The transverse-field Ising model on a ring of 11, at Γ = 0.5

With Pauli matrices on 11 sites, H = C − Γ Σ Xᵢ and C = Σ J ZᵢZⱼ over 11 bonds:
J = 1 on 1–2, 1–11, 2–3, 3–4, 4–5, 5–6, 6–7, 7–8, 8–9, 9–10, 10–11
Bound the lowest energy E₀.

Bounds are rounded outwards (lower ones down, upper ones up), and the values g(b) are rounded down before they are summed. Errors come from the printed bounds.

C is least, −9, in 22 configurations, such as {1,3,5,7,9} down, which frustrates 10–11. So −9 − 11×0.5 = −14.5 ≤ E₀ ≤ −9. Give each site half of its bonds' energy, of size at most ½Σ|J|. Xᵢ anticommutes with that, so E₀ ≥ −11×√(0.5² + 1²) ≥ −12.299. That ignores frustration. Sharing out only 0.7C, and bounding the rest by C's minimum, E₀ ≥ −0.3×9 − 11×√(0.5² + 0.7²) ≥ −12.163.

No off-diagonal element is positive, so E₀ ≥ min Hψ/ψ over configurations, for any ψ > 0 (Barta). Take ψ = r^(C/2) with r = 0.5. If flipping site i raises C by 2bᵢ, then Hψ/ψ = Σ g(bᵢ) with g(b) = −b/2 − 0.5×0.5ᵇ, which is at least −1.125 at b = 2, −0.5 at 0, −1 at −2. The worst configuration at each value of C:
C | configurations | down spins of the worst | Hψ/ψ
−9 | 22 | {1,3,5,7,9} | 9g(2) + 2g(0) ≥ −11.125
−5 | 330 | {1,3,5,7} | 7g(2) + 2g(0) + 2g(−2) ≥ −10.875
−1 | 924 | {1,3,5} | 5g(2) + 2g(0) + 4g(−2) ≥ −10.625
3 | 660 | {1,3} | 3g(2) + 2g(0) + 6g(−2) ≥ −10.375
7 | 110 | {1} | g(2) + 2g(0) + 8g(−2) ≥ −10.125
11 | 2 | {} | 11g(−2) ≥ −11
So Barta's bound is E₀ ≥ −11.125.

The eigenvector certifies −10.69892 ≤ E₀ ≤ −10.69891. It has mean X ≈ 0.44, and weight ≈ 0.83 on the 22 minima of C. Optimized Barta and Rayleigh bounds, with sizes counted after symmetry, and errors from that upper end relative to the 1.69891 that it gains below −9:
  log ψ ∝ C (1 parameter): −11.119 (25%) and −10.501 (12%)
  + ZᵢZⱼ at distance 2 (2 parameters): −10.785 (5.1%) and −10.667 (1.9%)
  + all ZᵢZⱼ (5 parameters): −10.740 (2.4%) and −10.683 (0.94%)
Minimizing ⟨H⟩ subject only to ⟨O†O⟩ ≥ 0 needs no enumeration. It gives −11.504 (47%; 16 moments) with O spanned by 1 and single Paulis, −11.504 (47%; 25 moments) with bond ZZ too and −11.316 (36%; 107 moments, 0.2 s) with all bond strings.

The two simple lower bounds at other fields, each retuned, with wC shared out among the sites and the rest bounded by C's minimum:
Γ | w | anticommutation ≥ | r | Barta ≥ | E₀ ≤
0.25 | 0.35 | −10.59 | 0.364 | −9.80 | −9.67
1 | 1 | −15.56 | 0.653 | −14.84 | −13.91
3 | 1 | −34.79 | 0.851 | −34.57 | −33.92
10 | 1 | −110.55 | 0.9516 | −110.50 | −110.27